Hydrogen in a hard sphere with a magnetic field

In atomic units and without spin, H = ½(p + A)² − 1/r, with A = 4(−y, x, 0), in the continuum ball r < 1, with ψ = 0 at its wall. Enclose E, the lowest level with L_z = 0 and odd parity in z. Levels are counted within that sector.

Bounds are rounded outwards (lower ones and floors down, upper ones up). Gaps come from the printed numbers.

Split off U = 8(x² + y²), which is at least 0 in the ball. The rest, including 4L_z, separates, and local energies bound its first levels:
level | orbital | at least
1 | 2p | 8.22
2 | 4f | 22.89
3 | 3p | 27.47

Try f = r(1 − r)Y(1, 0), where Y(ℓ, m) are normalized spherical harmonics with Condon–Shortley signs.
  (x² + y²)Y(1, 0) = r²[(2/5)Y(1, 0) − (2√21/35)Y(3, 0)], and ⟨r²⟩ = 5/12.
With ⟨½p²⟩ = 21/2 and ⟨1/r⟩ = 7/4, E ≤ 10.5 − 1.75 + 4/3 ≤ 10.09, and the variance is 37.93. Temple's bound E ≥ ⟨H⟩ − variance/(ρ − ⟨H⟩) needs a floor ρ under level 2 but above ⟨H⟩, and 22.89 is one.

To raise it, replace U by sU, so that every level rises with s. A floor ρ for one level then stays valid at larger s. There, each negative root of (H − ρ)v = μ(H − ρ)²v in a basis gives a floor ρ + 1/μ for one of the levels below (Lehmann). With 56 polynomials, and each s chosen beforehand from their Ritz values:
s | floor used | new floors, from level 1 | seconds, given the matrices
1 | 27.47 for level 3 | 9.32, 24.66 | 0.003
With ρ = 24.66 as the floor for level 2, the single function f gives about 10.083 − 37.93/14.58, so E ≥ 7.4. Two orthogonal functions, each normalized, do better:
function | row of H | row of H² | coefficient
r(1 − r)Y(1, 0) | 10.083, 3.912 | 139.603, 268.994 | 5
r(1 − r)(r − 5/8)Y(1, 0) | 3.912, 31.715 | 268.994, 1566.600 | −1
That mixture has ⟨H⟩ ≈ 244.67/26 ≈ 9.4104, ⟨H²⟩ ≈ 2366.735/26 ≈ 91.0283 and variance 2.473, so 9.24 ≤ E ≤ 9.42.

Lehmann's lower bound is Temple's for the best mixture. Here it and Ritz's upper bound use polynomials in r, x, y and z that vanish at the wall, and Δ ≈ 15.3 is the distance to level 2.
degree | functions | Lehmann from 22.89 | Lehmann from 24.66 | Ritz | gap/Δ | seconds, given the matrices
2 | 1 | 7.1 | 7.4 | 10.1 | 0.18 | 0.004
3 | 2 | 9.23 | 9.25 | 9.40 | 0.0098 | 0.004
4 | 4 | 9.285 | 9.296 | 9.340 | 0.0029 | 0.004
5 | 6 | 9.32400 | 9.32430 | 9.32472 | 2.7e-5 | 0.004
6 | 9 | 9.32407 | 9.32437 | 9.32464 | 1.8e-5 | 0.004
8 | 16 | 9.3245754 | 9.3245757 | 9.3245770 | 8.5e-8 | 0.004

The best function has ⟨x² + y²⟩ ≈ 0.131 (f has 0.167), and its largest weights are 0.9971 on Y(1, 0), 0.0028 on Y(3, 0) and 2.5e-6 on Y(5, 0) (uncertified).

Scaling the applied field:
factor | steps in s | level 2's floor before | after | lower | upper
0.1 | 0 | 22.89 | 22.89 | 8.2347 | 8.2348
0.3 | 0 | 22.89 | 22.89 | 8.3272 | 8.3273
0.7 | 0 | 22.89 | 22.89 | 8.7776 | 8.7777
1 | 1 | 22.89 | 24.66 | 9.3245 | 9.3246
1.3 | 1 | 22.89 | 25.71 | 10.0209 | 10.0210